Density-matrix conditions for a ring of 5 sites in the Hubbard model

The five sites have one orbital each, and the five bonds are 1–2–3–4–5 and 1–5. The Hamiltonian is H = −t Σ hᵢⱼ + U Σ nᵢ↑nᵢ↓, where hᵢⱼ = Σσ (c†ᵢσ cⱼσ + h.c.) hops along a bond. Here t = 1 and U = 6, so energies are in units of t.

We bound E₀, the lowest energy of this finite lattice model with five electrons and any spin, by minimizing ⟨H⟩ under conditions that every two-electron density matrix obeys. The dual solutions are verified in interval arithmetic.

Bounds are rounded outwards (lower ones down, upper ones up). Gaps, gains and their percentages come from the printed numbers, and those marked ≤ are rounded up.

The one-electron levels are −2, −0.618 (twice) and 1.618 (twice), so five free electrons leave an open shell, with three in the two orbitals at −0.618. The best determinant found gives E₀ ≤ −1.323 and a numerical eigenvector of spin 1/2 over 100 determinants gives E₀ ≤ −1.897, a correlation energy of 0.574.

Averaged over spin rotations and the 10 permutations of the sites that preserve H, the one- and two-electron density matrices have 30 distinct entries, which fix ⟨H⟩ and are tied by ⟨Σnᵢ⟩ = 5 and ⟨c†c(Σnᵢ − 5)⟩ = 0. Condition D asks for ⟨A†A⟩ ≥ 0 for every combination A of products cc, which gives blocks of 15 singlet and 10 triplet pairs. Alone, it lets all 10 electron pairs take the ground state of two electrons with the one-body terms divided by 4. That energy is at least −0.8303 for a singlet and −0.6546 for a triplet, so E₀ ≥ 10×(−0.8303) = −8.3030. This puts 4.05 electrons in one orbital.

Q does the same for c†c†, and G for c†c less a constant, with 25 charge and 25 spin operators. T1 and T2 ask for ⟨A†A + AA†⟩ ≥ 0 with A made of ccc or of c†cc, in which three-electron terms cancel; T2 has 125 spin-½ and 50 spin-3/2 operators. Symmetry splits the blocks further.

conditions | largest block | seconds | E₀ ≥ | gap/correlation energy
DQ | 9 | 0.02 | −3.007 | 193%
DG | 13 | 0.04 | −2.352 | 79%
DQG | 13 | 0.05 | −2.321 | 74%
DQG + T1 | 20 | 0.08 | −2.033 | 24%
DQG + T2 terms within a bond | 18 | 0.08 | −2.320 | 74%
DQG + T2 terms on any two sites | 33 | 0.07 | −2.151 | 44%
DQG + T1 + T2 | 63 | 0.2 | −2.022 | 22%
DQG at Sᶻ = ½, without the spin average | 25 | 0.1 | −2.139 | 42%

The optima found violate the missing conditions by these lowest eigenvalues, for A with a unit vector of coefficients over distinct products of spin orbitals.

optimum | Q (singlet, triplet) | G (charge, spin) | T1 (spin ½, 3/2) | T2 (spin ½, 3/2)
D | −1.2, −1.2 | −1.7, −6.1 | −1.5, −1.5 | −6.1, −6.1
DQ | imposed | −0.31, −0.34 | −0.15, −0.13 | −0.37, −0.43
DG | −0.030, ≥ 0 | imposed | −0.10, −0.035 | −0.11, −0.079
DQG | imposed | imposed | −0.068, −0.065 | −0.094, −0.092
DQG + T1 | imposed | imposed | imposed | −0.0046, −0.010

A most violated T2 operator at the DQG optimum has 0%, 18% and 82% of its weight on one, two and three sites. Of the 0.299 that T1 and T2 gain together, T1 alone brings 96% and T2 within bonds 0.3%. Taking one block out of DQG lowers its unrounded bound by 0.181 for G's spin block, 0.031 for Q's singlets, 0.022 for D's singlets and 0.014 for G's charge block, and by under 0.001 for D's triplets or Q's triplets. Some of the uncertified optimal moments compare with the symmetry-averaged trial state's as follows.

moment | DQ | DQG | all five | trial state
⟨n₁↑n₁↓⟩ | 0.044 | 0.052 | 0.054 | 0.053
⟨h₁₂⟩ | 0.866 | 0.773 | 0.729 | 0.698
⟨S₁·S₂⟩ | −0.587 | −0.399 | −0.342 | −0.315
natural occupation 2 | 1.370 | 1.290 | 1.252 | 1.248
natural occupation 3 | 1.370 | 1.290 | 1.252 | 1.248
natural occupation 4 | 0.260 | 0.355 | 0.400 | 0.423

As the electron number N varies, the first three rungs give these lower bounds.

N | best determinant | trial spin | E₀ ≤ | DQ | DG | DQG | last gap/correlation energy
2 | −3.00060 | 0 | −3.50306 | −3.50307 | −3.50307 | −3.50307 | ≤0.01%
3 | −3.236 | 1/2 | −3.498 | −3.993 | −3.750 | −3.747 | 95%
4 | −2.426 | 1 | −3.185 | −4.074 | −3.704 | −3.605 | 55%
5 | −1.323 | 1/2 | −1.897 | −3.007 | −2.352 | −2.321 | 74%
6 | 3.467 | 0 | 2.263 | 1.306 | 1.182 | 2.041 | 18%
7 | 8.867 | 1/2 | 8.266 | 7.894 | 6.301 | 8.065 | 33%